Li₄Be¹⁵⁺ as a centred tetrahedron: a lower bound from the local energy of a combination of Slater functions

An electron moves around these fixed nuclei, with positions (x, y, z) in bohr:
  1: charge 4 at (0, 0, 0)
  2: charge 3 at (0.327, 0, 0.231)
  3: charge 3 at (0, 0.327, −0.231)
  4: charge 3 at (0, −0.327, −0.231)
  5: charge 3 at (−0.327, 0, 0.231)
E is the ground-state energy. In atomic units, without the constant repulsion between the nuclei, H = −∇²/2 + V, where V is the sum over the nuclei of −(charge)/(distance from the nucleus). Write Δ for ∇².
A variational calculation with many Gaussians gives E ≈ −36.57 (computed). The task is to prove a lower bound without a basis set.

Terms that are alike share a coefficient, and are written as sums:
  Σ is over all the nuclei
  Σ_A is over nucleus 1
  Σ_B is over nuclei 2, 3, 4 and 5
  Σ_K is over the pairs (1, 2), (1, 3), (1, 4) and (1, 5), 0.40 apart
Inside a sum, a is the electron's distance from the first nucleus and b from the second. So |∇a| = 1 and Δa = 2/a, and c = ∇a·∇b is the cosine of the angle between the directions to the two nuclei. Also r² = x² + y² + z².

For a positive function P, which may have cusps but no kink across a surface, the local energy of φ = P is
  W = Hφ/φ = V − ΔP/(2P).
For any state ψ, integration by parts gives ⟨ψ|H − W|ψ⟩ = ∫|∇ψ − ψ∇φ/φ|²/2 ≥ 0, so E ≥ inf W (Barta's inequality). If P is a linear combination of fixed functions, W ≥ a given bound is one linear constraint on the coefficients for each point, so the best bound comes from linear programs, and needs no integrals. Only a few constraints are active. Adding a multiple of f to P changes W at the rate ((V − W)f − Δf/2)/P. The sum of these rates, weighted by the active constraints' Lagrange multipliers, is the rate at which the best bound starts to change, so it gives the coefficient's sign. The exception is an f that outgrows P far away, as a negative coefficient would then make P negative. Limits are for ε → 0⁺. Where W diverges, the constraint is that its leading coefficient is not negative, and the rates are those of that coefficient. The rates use the printed coefficients. Multipliers and optimized values are only computed. The multipliers add up to 1, apart from those where W diverges, and negligible ones are left out. “Proved” means that P > 0 and W ≥ the bound were verified for all configurations by interval arithmetic on boxes, with 1/r as a coordinate far away, and with each pole bounded through its coefficient. Proved bounds are rounded down, and the gaps and their percentages come from the bounds and E as printed.

Far away, W tends to −k²/2 if P falls off as exp(−kr), so the bound can only approach E if k ≤ √(−2E) ≈ 8.55. Start with equal orbitals on all the nuclei, P = Σ(exp(−7.6a)). At a nucleus, W has a pole with coefficient 7.6/P minus the charge. For one nucleus of each kind:
  nucleus 1: P ≈ 1.191, coefficient 2.381
  nucleus 2: P ≈ 1.069, coefficient 4.109
No pole is negative, and E ≥ −48.2 is proved, which leaves a gap of 12 to the computed E. W is lowest at (0.15, 0.15, 0), 0.21 from nucleus 1, which is constraint (1).

Each new term comes from a scan of simple ones, with exponents and constants sized from the variational calculation. Every candidate in turn is added, with all the coefficients roughly optimized, and is set aside if that fails or makes them very large. One of the rest is picked by how close its bound comes to the computed E, with a penalty for a long formula. The other candidates shown are sampled afterwards, favouring those that gain, but leaving out any that beat it or nearly tie. Pairs of the candidates shown are tried too, though some may be skipped. A pair is kept only if it looks clearly better than those tried that include the term picked and have no tiny coefficient. The search also tries dropping a term that it added earlier. These tries are reported only when they are adopted.

Round 1. About 45 candidates are tried for a term βf, including these:
  f = Σ_K(ab exp(−3.8a − 3.8b)), Δf = Σ_K((2a/b + 2b/a − 7.6a(2 + c) − 7.6b(2 + c) + 2c + 28.88ab(1 + c)) exp(−3.8a − 3.8b)). It outgrows P far away, so β ≥ 0.
  f = exp(−10√(0.2 + r²)), Δf = (100r²/(0.2 + r²) + 10r²/((0.2 + r²)√(0.2 + r²)) − 30/√(0.2 + r²)) exp(−10√(0.2 + r²)).
  f = Σ_B(exp(−7.6a)/(1 + a)), Δf = Σ_B((−15.2/(a(1 + a)) + 57.76/(1 + a) − 2/(a(1 + a)²) + 15.2/(1 + a)² + 2/(1 + a)³) exp(−7.6a)).
  f = Σ_A(a exp(−10a)), Δf = Σ_A((2/a − 40 + 100a) exp(−10a)).
With all the coefficients optimized again:
  f | rate at (1) | best β | bound
  Σ_K(ab exp(−3.8a − 3.8b)) | 0.95 | 2.0 | −47.2
  exp(−10√(0.2 + r²)) | 0.35 | 44 | −41.0
  Σ_B(exp(−7.6a)/(1 + a)) | −4.0 | −0.79 | −44.5
  Σ_A(a exp(−10a)) | 1.4 | 2.8 | −45.4
Keep exp(−10√(0.2 + r²)), so that P = Σ(exp(−7.6a)) + β exp(−10√(0.2 + r²)).
With β = 50, E ≥ −41 is proved, which leaves a gap of 4.4.
At the optimum, the active constraint is:
  (1) (0.48, 0, −0.34), 0.59 from nuclei 1, 2, 3 and 4: multiplier 1

Round 2. About 45 candidates are tried for a term γf, including these:
  f = Σ_K(exp(−3.8a − 7.6b)), Δf = Σ_K((−7.6/a − 15.2/b + 14.44(5 + 4c)) exp(−3.8a − 7.6b)).
  f = Σ_A(a exp(−7.6a)), Δf = Σ_A((2/a − 30.4 + 57.76a) exp(−7.6a)). It outgrows P far away, so γ ≥ 0.
  f = Σ_K((b − a) exp(−7.6b)), Δf = Σ_K((−2/a + 2/b − 15.2(b − a)/b + 15.2(c − 1) + 57.76(b − a)) exp(−7.6b)).
  f = Σ_K(exp(−7.6a)/(0.3 + b)), Δf = Σ_K((−15.2/(a(0.3 + b)) + 57.76/(0.3 + b) − 2/(b(0.3 + b)²) + 15.2c/(0.3 + b)² + 2/(0.3 + b)³) exp(−7.6a)).
  f = Σ_K((a + b) exp(−3.8a − 3.8b)), Δf = Σ_K((2/a − 7.6(a + b)/a + 2/b − 7.6(a + b)/b − 15.2(1 + c) + 28.88(1 + c)(a + b)) exp(−3.8a − 3.8b)). It outgrows P far away, so γ ≥ 0.
With all the coefficients optimized again:
  f | rate at (1) | best γ | bound
  Σ_K(exp(−3.8a − 7.6b)) | −1.1 | −0.15 | −40.9
  Σ_A(a exp(−7.6a)) | 0.88 | 0.38 | −40.6
  Σ_K((b − a) exp(−7.6b)) | 0.76 | 1.5 | −39.7
  Σ_K(exp(−7.6a)/(0.3 + b)) | −3.7 | −0.014 | −40.9
  Σ_K((a + b) exp(−3.8a − 3.8b)) | 6.4 | 0.064 | −40.6
Keep Σ_K((b − a) exp(−7.6b)), so that P = Σ(exp(−7.6a)) + β exp(−10√(0.2 + r²)) + γ Σ_K((b − a) exp(−7.6b)).
With γ = 1.46 and β = 27, E ≥ −39.8 is proved, which leaves a gap of 3.2.
At the optimum, the active constraints are:
  (1) (0.44, 0, −0.31), 0.54 from nucleus 1: multiplier 0.99
  (2) (0.37, 0, 0.26), 0.052 from nucleus 2: multiplier 0.01

Round 3. About 45 candidates are tried for a term δf, including these:
  f = Σ_K((a² − b²) exp(−10a)), Δf = Σ_K((−60a + 20b²/a + 100a² − 100b² + 40bc) exp(−10a)).
  f = Σ_A(a exp(−10a)).
  f = Σ_A(a exp(−20a)), Δf = Σ_A((2/a − 80 + 400a) exp(−20a)).
  f = Σ_K(b² exp(−7.6a)), Δf = Σ_K((6 − 15.2b²/a + 57.76b² − 30.4bc) exp(−7.6a)). It outgrows P far away, so δ ≥ 0.
With all the coefficients optimized again:
  f | rates at (1), (2) | weighted sum | best δ | bound
  Σ_K((a² − b²) exp(−10a)) | 0.62, 1.2 | 0.63 | 0.24 | −39.6
  Σ_A(a exp(−10a)) | −0.097, −0.66 | −0.10 | −1.1 | −39.6
  Σ_A(a exp(−20a)) | −0.015, −0.022 | −0.015 | no gain (meaning under about 1% of what is left to gain)
  Σ_K(b² exp(−7.6a)) | 3.3, −5.1 | 3.2 | 1.9 | −37.5
Keep Σ_K(b² exp(−7.6a)), so that P = Σ(exp(−7.6a)) + β exp(−10√(0.2 + r²)) + γ Σ_K((b − a) exp(−7.6b)) + δ Σ_K(b² exp(−7.6a)).
With δ = 1.9, γ = 1.16 and β = 80, E ≥ −37.52 is proved, which leaves a gap of 0.95.
At the optimum, the active constraints are:
  (1) (0.33, 0.33, 0), 0.40 from nuclei 2 and 3: multiplier 0.62
  (2) (0, 0.18, −0.13), 0.18 from nucleus 3: multiplier 0.31
  (3) (0, 0.42, −0.29), 0.11 from nucleus 3: multiplier 0.07

Round 4. So far k = 7.6. Try other values in P = Σ(exp(−ka)) + β exp(−10√(0.2 + r²)) + γ Σ_K((b − a) exp(−kb)) + δ Σ_K(b² exp(−ka)), optimizing the coefficients for each:
  k = 6.1: −40.93
  k = 6.8: −38.77
  k = 7.4: −37.60
  k = 7.6: −37.50
  k = 8: −38.19
  k = 8.5: −39.37
So k stays at 7.6.

Round 5. About 40 candidates are tried for a term ηf, including these:
  f = Σ_K(exp(−7.6a)/(0.3 + b)).
  f = Σ_K(a² exp(−7.6b)), Δf = Σ_K((6 − 15.2a²/b + 57.76a² − 30.4ac) exp(−7.6b)).
  f = Σ_K(exp(−7.6a)/(1 + b)), Δf = Σ_K((−15.2/(a(1 + b)) + 57.76/(1 + b) − 2/(b(1 + b)²) + 15.2c/(1 + b)² + 2/(1 + b)³) exp(−7.6a)).
  f = exp(−10√(0.05 + r²)), Δf = (100r²/(0.05 + r²) + 10r²/((0.05 + r²)√(0.05 + r²)) − 30/√(0.05 + r²)) exp(−10√(0.05 + r²)).
  f = Σ_A(a exp(−20a)).
  f = Σ_A(a exp(−7.6a)).
With all the coefficients optimized again:
  f | rates at (1), (2), (3) | weighted sum | best η | bound
  Σ_K(exp(−7.6a)/(0.3 + b)) | −4.8, −3.5, −7.3 | −4.6 | −0.010 | −37.45
  Σ_K(a² exp(−7.6b)) | 0.10, −1.3, 13 | 0.57 | 0.23 | −37.46
  Σ_K(exp(−7.6a)/(1 + b)) | −2.0, −3.1, −3.3 | −2.4 | −0.024 | −37.44
  exp(−10√(0.05 + r²)) | −0.23, 0.0069, −0.29 | −0.16 | −0.22 | −37.47
  Σ_A(a exp(−20a)) | −0.014, −0.11, −0.0060 | −0.043 | −0.63 | −37.47
  Σ_A(a exp(−7.6a)) | 0.22, 0.14, −0.32 | 0.16 | 0.80 | −37.38
Keep Σ_A(a exp(−7.6a)), so that P = Σ(exp(−7.6a)) + β exp(−10√(0.2 + r²)) + γ Σ_K((b − a) exp(−7.6b)) + δ Σ_K(b² exp(−7.6a)) + η Σ_A(a exp(−7.6a)).
With η = 0.8, δ = 1.8, γ = 1.16 and β = 77, E ≥ −37.41 is proved, which leaves a gap of 0.84.
At the optimum, the active constraints are:
  (1) (0.09, 0, 0.063), 0.11 from nucleus 1: multiplier 0.56
  (2) (0.18, 0, 0.13), 0.18 from nucleus 2: multiplier 0.28
  (3) (0.33, 0.31, 0.02), 0.38 from nucleus 2: multiplier 0.1
  (4) (0, 0.42, −0.3), 0.12 from nucleus 3: multiplier 0.06

Round 6. About 40 candidates are tried for a term ζf, including these:
  f = Σ_A(exp(−20a)), Δf = Σ_A((400 − 40/a) exp(−20a)).
  f = Σ_K((b² − a²) exp(−20b)), Δf = Σ_K((40a²/b − 120b − 400a² + 80ac + 400b²) exp(−20b)).
  f = Σ_K((b² − a²) exp(−10b)), Δf = Σ_K((20a²/b − 60b − 100a² + 40ac + 100b²) exp(−10b)).
  f = Σ_A(a exp(−20a)).
With all the coefficients optimized again:
  f | rates at (1), (2), (3), (4) | weighted sum | best ζ | bound
  Σ_A(exp(−20a)) | −2.6, −1.1, −0.048, −0.014 | −1.8 | −0.12 | −37.20
  Σ_K((b² − a²) exp(−20b)) | 0.0029, 0.37, 0.029, −1.7 | 0.0061 | no gain
  Σ_K((b² − a²) exp(−10b)) | 0.077, 0.99, 0.39, −12 | −0.36 | −1.5 | −37.25
  Σ_A(a exp(−20a)) | 0.31, −0.11, −0.016, −0.0056 | 0.14 | 1.1 | −37.22
Keep Σ_A(exp(−20a)), so that P = Σ(exp(−7.6a)) + β exp(−10√(0.2 + r²)) + γ Σ_K((b − a) exp(−7.6b)) + δ Σ_K(b² exp(−7.6a)) + η Σ_A(a exp(−7.6a)) + ζ Σ_A(exp(−20a)).
With ζ = −0.12, η = 2, δ = 1.62, γ = 1.2 and β = 55, E ≥ −37.22 is proved, which leaves a gap of 0.65.

So far, P = Σ(exp(−7.6a)) + 55 exp(−10√(0.2 + r²)) + 1.2 Σ_K((b − a) exp(−7.6b)) + 1.62 Σ_K(b² exp(−7.6a)) + 2 Σ_A(a exp(−7.6a)) − 0.12 Σ_A(exp(−20a))
gives E ≥ −37.22. The gap is 1.8% of the binding energy, −E.

The search went further. Those steps are left out, as each gained little or was not proved, but they did lead to a better bound. The best one proved is E ≥ −37.14, which leaves a gap of 0.57, and comes from
  P = Σ(exp(−7.6a)) + 52.8 exp(−10√(0.2 + r²)) + 1.36 Σ_K((b − a) exp(−7.6b)) + 1.7 Σ_K(b² exp(−7.6a)) + 2.4 Σ_A(a exp(−7.6a)) − 0.11 Σ_A(exp(−20a)) − 0.3 Σ_K((b² − a²) exp(−10b)).